A quantum dot of 18 unit cubes in two layers

Layer 1:
· A B ·
· C D ·
E F G ·
H I · ·

Layer 2:
· J K ·
· L M N
O P Q ·
· R · ·

Layers are stacked along z, with x to the right and y up the page. Bound the lowest eigenvalue λ of the continuum −∇² in the union of A to R, with ψ = 0 on its surface. How much does λ rise when one cube is removed?

Bounds, including those on each rise, are rounded outwards (lower ones down, upper ones up). Gaps and rises come from the printed bounds.

Enlarging the dot lowers λ, so the enclosing 4×4×2 box gives λ ≥ π²(1/16 + 1/16 + 1/4) ≥ 3.701. The ball of the same volume 18, with a radius just under 1.6258, lies lower too (Faber–Krahn), so λ ≥ π²/1.6258² ≥ 3.733. Along a wall-to-wall chord of length ℓ, the kinetic energy is at least π²/ℓ² per unit probability. Summed over the axis-parallel chords through a point, 1/ℓ² is 1/16 + 1/9 + 1/4 = 61/144 in F, L and P; 1/9 + 1/9 + 1/4 = 17/36 in G, M and Q; 1/16 + 1/4 + 1/4 = 9/16 in A, C, I and J; 1/9 + 1/4 + 1/4 = 11/18 in B, D, E and K; 1/16 + 1/4 + 1 = 21/16 in R; 1/9 + 1/4 + 1 = 49/36 in O; and no less in H and N. So λ ≥ 61π²/144 ≥ 4.180.

A plane section, which costs at least its own lowest level (certified separately), can replace two of the chords. Each cube then pays for its section and for the chord normal to it.

normal | sections and their lower bounds | a cheapest cube | λ ≥
x | ACFIJLPR 3.08; BDGKMQ 3.56; EHO 9.58; N 19.73 | F: 3.08 + π²/9 | 4.17
y | EFGOPQ 3.56; CDLMN 4.69; ABJK 4.93; HIR 9.58 | F: 3.56 + π²/16 | 4.17
z | JKLMNOPQR 3.10; ABCDEFGHI 3.16 | J: 3.10 + π²/4 | 5.56

The inscribed 2×3×2 box ABCDFGJKLMPQ gives λ ≤ 11π²/18 ≤ 6.032. A better trial state mixes the normalized ground states of four boxes, each extended by zero: u₁ on ABCDFGJKLMPQ (2×3×2, level 6.032), u₂ on EFGOPQ (3×1×2, level 13.44), u₃ on EFHI (2×2×1, level 14.81) and u₄ on LMN (3×1×1, level 20.84). Where they overlap, (∫uᵢuⱼ, ∫∇uᵢ·∇uⱼ) is (0.290, 1.36) for u₁u₂; (0.0356, −0.124) for u₁u₃; (0.348, 1.63) for u₁u₄; (0.291, 1.77) for u₂u₃. These are rounded to the safe side, and ψ = 50u₁ + 3u₂ + 2u₃ + 2u₄ has ∫ψ² ≥ 2684.212 and ∫|∇ψ|² ≤ 16074, so λ ≤ 5.989.

Hersch's method gives each shared face its own number p, and adds p∫ψ² over that face to the energy on one side and −p∫ψ² on the other, which changes nothing in total. Each cube then separates into intervals with these Robin coefficients at their ends (∞ at walls), and λ is at least the lowest cube's level. The table gives each interval's two coefficients and its ground state, with rounded constants and coordinates measured within the cube, and adds up the exact levels, each rounded down.

cube | x ends: ground state | y | z | level ≥
A | (∞, −0.1): sin(1.50x) | (−0.7, ∞): sin(0.921(1−y)) | (∞, 0): sin(πz/2) | 2.26 + 0.84 + 2.46 = 5.56
B | (0.1, ∞): sin(1.63(1−x)) | (−0.8, ∞): sin(0.759(1−y)) | (∞, −0.1): sin(1.50z) | 2.66 + 0.57 + 2.26 = 5.49
C | (∞, 0): sin(πx/2) | (0, 0.7): cos(0.751y) | (∞, 0): sin(πz/2) | 2.46 + 0.56 + 2.46 = 5.48
D | (0, ∞): cos(πx/2) | (0.3, 0.8): cos(0.981y − 0.30) | (∞, −0.2): sin(1.43z) | 2.46 + 0.96 + 2.05 = 5.47
E | (∞, −1.8): sinh(1.68x) | (1.7, ∞): sin(2.22(1−y)) | (∞, 0.6): sin(1.88z) | −2.82 + 4.94 + 3.53 = 5.65
F | (1.8, 0.5): cos(1.31x − 0.94) | (1.8, 0): cos(1.04(1−y)) | (∞, 0.1): sin(1.63z) | 1.71 + 1.09 + 2.66 = 5.46
G | (−0.5, ∞): sin(1.17(1−x)) | (∞, −0.3): sin(1.35y) | (∞, −0.1): sin(1.50z) | 1.35 + 1.82 + 2.26 = 5.43
H | (∞, −1.5): sinh(1.29x) | (∞, −1.7): sinh(1.55y) | (∞, ∞): sin(πz) | −1.66 − 2.42 + 9.86 = 5.78
I | (1.5, ∞): sin(2.17(1−x)) | (∞, −1.8): sinh(1.68y) | (∞, 0.6): sin(1.88z) | 4.72 − 2.82 + 3.53 = 5.43
J | (∞, −0.1): sin(1.50x) | (−0.7, ∞): sin(0.921(1−y)) | (0, ∞): cos(πz/2) | 2.26 + 0.84 + 2.46 = 5.56
K | (0.1, ∞): sin(1.63(1−x)) | (−0.9, ∞): sin(0.542(1−y)) | (0.1, ∞): sin(1.63(1−z)) | 2.66 + 0.29 + 2.66 = 5.61
L | (∞, 0.1): sin(1.63x) | (−0.1, 0.7): cos(0.663y + 0.15) | (0, ∞): cos(πz/2) | 2.66 + 0.43 + 2.46 = 5.55
M | (−0.1, 3.7): sin(1.18(1−x) + 0.31) | (0.5, 0.9): cos(1.11y − 0.42) | (0.2, ∞): sin(1.69(1−z)) | 1.38 + 1.22 + 2.85 = 5.45
N | (−3.7, ∞): sinh(3.70(1−x)) | (∞, ∞): sin(πy) | (∞, ∞): sin(πz) | −13.66 + 9.86 + 9.86 = 6.06
O | (∞, −2.3): sinh(2.25x) | (∞, ∞): sin(πy) | (−0.6, ∞): sin(1.05(1−z)) | −5.06 + 9.86 + 1.10 = 5.90
P | (2.3, 0.4): sin(1.34x + 0.53) | (2.3, 0.1): sin(1.18y + 0.47) | (−0.1, ∞): sin(1.50(1−z)) | 1.78 + 1.39 + 2.26 = 5.43
Q | (−0.4, ∞): sin(1.26(1−x)) | (∞, −0.5): sin(1.17y) | (0.1, ∞): sin(1.63(1−z)) | 1.59 + 1.35 + 2.66 = 5.60
R | (∞, ∞): sin(πx) | (∞, −2.3): sinh(2.25y) | (−0.6, ∞): sin(1.05(1−z)) | 9.86 − 5.06 + 1.10 = 5.90

Hence λ ≥ 5.43, set by G, I and P, which falls short of the planes' 5.56. Subdividing tightens this. Each row below uses the optimal p on its grid for the lower bound, and Rayleigh–Ritz with piecewise triquadratic functions for the upper one. Graded parts grow as 1:3:5 from both ends.

parts per side | numbers p | functions | lower | upper | gap/upper | time
1 | 29 | 63 | 5.51 | 5.82 | 5.3% | 10 ms
2 equal | 332 | 791 | 5.60 | 5.77 | 2.9% | 50 ms
4 equal | 3056 | 7695 | 5.672 | 5.747 | 1.3% | 0.8 s
4 graded | 3056 | 7695 | 5.690 | 5.742 | 0.91% | 0.8 s
6 graded | 10764 | 27623 | 5.713 | 5.739 | 0.45% | 7.2 s

Removing a cube can only raise λ. The same method encloses the new level, here for seven of the cubes, favouring the well-occupied ones, beside the (uncertified) probability that each held before. Rises are measured from [5.713, 5.739].

removed | probability | lower | upper | rise
B | 3.7% | 6.27 | 6.39 | 9.2% to 12%
C | 14% | 8.38 | 8.69 | 46% to 53%
D | 13% | 7.86 | 8.13 | 36% to 43%
G | 5.4% | 6.714 | 6.802 | 16% to 20%
L | 14% | 8.37 | 8.68 | 45% to 52%
M, which cuts off N | 15% | 7.85 | 8.12 | 36% to 43%
P | 8.6% | 6.773 | 6.845 | 18% to 20%